Delsarte–Yudin bounds for 128 particles on the sphere S⁷ with the Gaussian core exp(−4r²)

N = 128 classical particles lie on the unit sphere in ℝ⁸, and r is the chord between two. The energy E sums exp(−4r²) over all 8128 pairs, and E₀ is its minimum.

Bounds are rounded outwards (lower ones down, upper ones up). Gaps come from the printed bounds, and shares of the gap are rounded so that they add up.

With t = x·y = 1 − r²/2, a pair has f(t) = exp(8t − 8). The zonal polynomials of S⁷ are P₁ = t, P₂ = (8t² − 1)/7, P₃ = (10t³ − 3t)/7, P₄ = (40t⁴ − 20t² + 1)/21, P₅ = (56t⁵ − 40t³ + 5t)/21, P₆ = (896t⁶ − 840t⁴ + 180t² − 5)/231, … By the addition theorem, each structure factor S_k = 1 + (1/64) Σ_pairs P_k(t) is a sum of squares. For h = Σ c_k P_k,
E = 8192 c₀ − 64 h(1) + Σ_pairs (f − h) + 64 Σ_(k≥1) c_k S_k,
so E₀ ≥ 8192 c₀ − 64 h(1) if h ≤ f and c₁, c₂, … ≥ 0.

Where should h touch f? The uniform moments are ⟨t^j⟩ = 0, 1/8, 0, 3/80, 0, 1/64, … If S₁ to S_m vanished, a particle's 127 partners would have Σ t^j = 128⟨t^j⟩ − 1 = −1, 15, −1, 19/5, −1, 1, … up to j = m. Rule m, the Gauss or Radau quadrature for these sums, puts w partners at each root t of a polynomial. As f's derivatives are nonnegative, its Hermite interpolant there is an h ≤ f. Each has c_k ≥ 0, and proves E₀ ≥ 64 Σ w f. The last column is the rule's own 1 + Σ w P_(m+1)(t), which no real configuration can make negative. All entries are calculated from the unrounded t and w.
m | polynomial | t (w) | f(t) | lower bound | S_(m+1)
1 | 127t + 1 | −0.008 (127) | 0.0003150 | 2.5 | −17
2 | (t + 1)(9t − 1) | −1 (13.6), 1/9 (113.4) | 1.125×10⁻⁷, 0.0008160 | 5.9 | −18
3 | 17t² + t − 2 | −0.374 (59.53), 0.315 (67.47) | 1.688×10⁻⁵, 0.004164 | 18.04 | −3.8
4 | (t + 1)(10t² − t − 1) | −1 (2.4), −0.270 (69.84), 0.370 (54.76) | 1.125×10⁻⁷, 3.864×10⁻⁵, 0.006482 | 22.88 | −3.0
5 | 30t³ + 10t² − 7t − 1 | −0.622 (16.53), −0.128 (67.46), 0.417 (43.01) | 2.311×10⁻⁶, 0.0001201, 0.009450 | 26.53 | 0.72
At m = 6 the rule needs w = −1.3 at t = −1. Rule 5 has S₇ = 2.9, S₈ = 1.3, S₉ = −0.41, S₁₀ = 0.91, S₁₁ = 1.5.

For an explicit h of degree 5, round the nodes to −0.6, −0.6, −0.1, −0.1, 0.4, 0.4 (doubled where h is tangent). Calculated unrounded and shown to 6 decimals, f's divided differences are
order 0: 0.000003, 0.000003, 0.000151, 0.000151, 0.00823, 0.00823
order 1: 0.000022, 0.000296, 0.001206, 0.016158, 0.065838
order 2: 0.000548, 0.00182, 0.029904, 0.09936
order 3: 0.002544, 0.028084, 0.138911
order 4: 0.02554, 0.110827
order 5: 0.085286
h = 0.000003 + 0.000022(t + 0.6) + 0.000548(t + 0.6)² + 0.002544(t + 0.6)²(t + 0.1) + 0.02554(t + 0.6)²(t + 0.1)² + 0.085286(t + 0.6)²(t + 0.1)²(t − 0.4)
= 0.000274 + 0.001487t + 0.005789t² + 0.042565t³ + 0.110827t⁴ + 0.085286t⁵
= 0.005154 + 0.024918 P₁ + 0.053552 P₂ + 0.072439 P₃ + 0.058184 P₄ + 0.031982 P₅.
Here f − h = (t + 0.6)²(t + 0.1)²(t − 0.4)² f⁽⁶⁾(ξ)/720 ≥ 0, h(1) = 0.24623 and E₀ ≥ 26.4.

Rule 5 violates S₉ ≥ 0. Linear programs go further, with h ≤ f proved in interval arithmetic.
degree | k > 5 held at S_k ≈ 0 | nearest shells t (w) with w ≥ 0.01, uncertified | lower bound | next S_k ≤ −0.002 (k ≤ 20) | seconds
9 | 9 | −0.439 (13.49), −0.102 (62.11), 0.421 (41.91) | 26.731 | – | 0.07

The best of 936 numerical descents has, numerically, 29 kinds of site, with t from −0.812 to 0.572. Its verified energy gives 26.731 ≤ E₀ ≤ 27.662. Relative to the upper bound, the gap is 91% at degree 1, 79% at 2, 35% at 3, 17% at 4, 4.1% at 5 and 3.4% at 9.

Of the remaining gap of 0.931, Σ (f − h) supplies 52.4% (all shares are uncertified, and from unrounded values). Here the trial's pairs are assigned to the relaxed optimum's nearest shell in t:
r | partners, relaxed | partners, trial | share of gap
1.076 | 41.9 | 41.23 | 37.9%
1.484 | 62.1 | 62.64 | 11.2%
1.696 | 13.5 | 11.69 | 0.8%
1.831 | 9.49 | 11.44 | 2.5%
The S_k supply 47.6%. Forbidding P_k at degree 9 adds the last column to the relative gap. A 0 means zero within the solvers' tolerance.
k | c_k | relaxed S_k | trial S_k | share of gap | loss
1 | 0.0252 | 0 | 2.0×10⁻⁷ | under 0.1% | 96%
2 | 0.0551 | 0 | 0.0013 | 0.5% | 84%
3 | 0.0740 | 0 | 0.0033 | 1.7% | 71%
4 | 0.0604 | 0 | 0.022 | 9.0% | 29%
5 | 0.0312 | 0 | 0.090 | 19.2% | 12%
6 | 0 | 0.90 | 1.1 | 0% | 0
7 | 0 | 2.6 | 2.3 | 0% | 0
8 | 0 | 1.3 | 1.1 | 0% | 0
9 | 0.00829 | 0 | 0.30 | 17.2% | 0.72%